Frustrating spins 1/2 on an 11-site fragment of the triangular lattice

All 11 sites have spin s = 1/2. H = Σ J Sᵢ·Sⱼ over 16 bonds:
J = 1 on 1–2, 2–3, 3–4, 3–5, 3–6, 6–9, 7–9, 8–9, 9–10, 10–11
J = x on 4–6, 4–7, 5–6, 5–8, 6–7, 6–8
As x rises from 0, bound the first point x* at which the ground state's total spin changes.

Bounds are rounded outwards (lower ones down, upper ones up), and the intercepts and slopes of the states' lines are rounded up. Percentages come from the printed bounds.

Write H = A + xB. For x ≤ 0, Lieb–Mattis applies to the sublattices {1,3,9,11} and {2,4…8,10}, of spins 4×1/2 = 2 and 7×1/2 = 7/2, so S = 3/2. Let E be the lowest energy with S = 3/2, and F that of the other 5 sectors. Certified diagonalization (<0.1 s) gives, at x = 0:
S | multiplets | energy ≥ | slope ⟨B⟩ ≤
1/2 | 132 | −3.977 | −0.223
3/2 | 165 | −4.151 | 1.277
5/2 | 110 | −3.378 | 1.339
7/2 | 44 | −2.563 | 1.360
9/2 | 10 | −0.185 | 1.405
The one sector left out has energy ≥ 2.499.

Split B into solvable pieces, with S(…) summing spins:
  0.5 S(4,6,7)² ≥ 0.5×(1/2)×(3/2) = 0.375; likewise S(5,6,8)²
Subtract the squares' s(s+1) terms, 3×0.75 = 2.25. So B ≥ 2×0.375 − 2.25 = −1.5. By Weyl, F ≥ −3.977 − 1.5x while E's state at x = 0 gives E ≤ −4.15 + 1.277x, so x* ≥ 0.173/2.777 ≥ 0.0622.

E and F are concave, so they lie above their chords and below their states' lines ⟨A⟩ + x⟨B⟩. The spin holds while one of E's lines is under F's chords, and has changed once one of F's lines is under E's chords. A coarse scan first finds the spin changed at x = 0.5, so start there.
x = 0.5: E ≥ −3.611 with line −3.887 + 0.555x, and F ≥ −4.182 (S = 1/2) with line −3.519 − 1.323x.
  −4.15 + 1.277x minus F's chord is −0.173 at 0 and 0.6705 at 0.5, so x* ≥ 0.5×0.173/0.8435 ≥ 0.102.
  S = 1/2's line from x = 0, −3.976 − 0.223x, minus E's chord is 0.175 at 0 and −0.4765 at 0.5, so x* ≤ 0.5×0.175/0.6515 ≤ 0.135.
x = 0.12: E ≥ −4 with line −4.146 + 1.228x, and F ≥ −4.007 (S = 1/2) with line −3.973 − 0.279x.
  −4.146 + 1.228x minus F's chord is −0.169 at 0 and 0.00836 at 0.12, so x* ≥ 0.12×0.169/0.17736 ≥ 0.1143.
  −3.973 − 0.279x minus E's chord is 0.178 at 0 and −0.00648 at 0.12, so x* ≤ 0.12×0.178/0.18448 ≤ 0.1158.
x = 0.115: E ≥ −4.0057 with line −4.1471 + 1.2301x, and F ≥ −4.0056 (S = 1/2) with line −3.9737 − 0.2765x.
  [0, 0.115] is safe: at worst, at 0.115, −4.00563 < −4.00560.
  −4.1471 + 1.2301x minus F's chord is −0.0000385 at 0.115 and 0.007512 at 0.12, so x* ≥ 0.115 + 0.005×0.0000385/0.0075505 ≥ 0.1150.
  −3.9737 − 0.2765x minus E's chord is 0.0002025 at 0.115 and −0.00688 at 0.12, so x* ≤ 0.115 + 0.005×0.0002025/0.0070825 ≤ 0.1152.

So 0.1150 ≤ x* ≤ 0.1152. The width is 0.17% of the lower end, and Weyl's bound reached 54% of that end. To first order in x, S = 1/2 would cross at (−3.977 + 4.151)/(1.277 + 0.223) ≈ 0.116. Classical spins start to cant near 0.111. Further diagonalization finds a ground state with S = 1/2 at x = 0.116, 0.5, 1, 1.5, 2, 3, 5 and 10.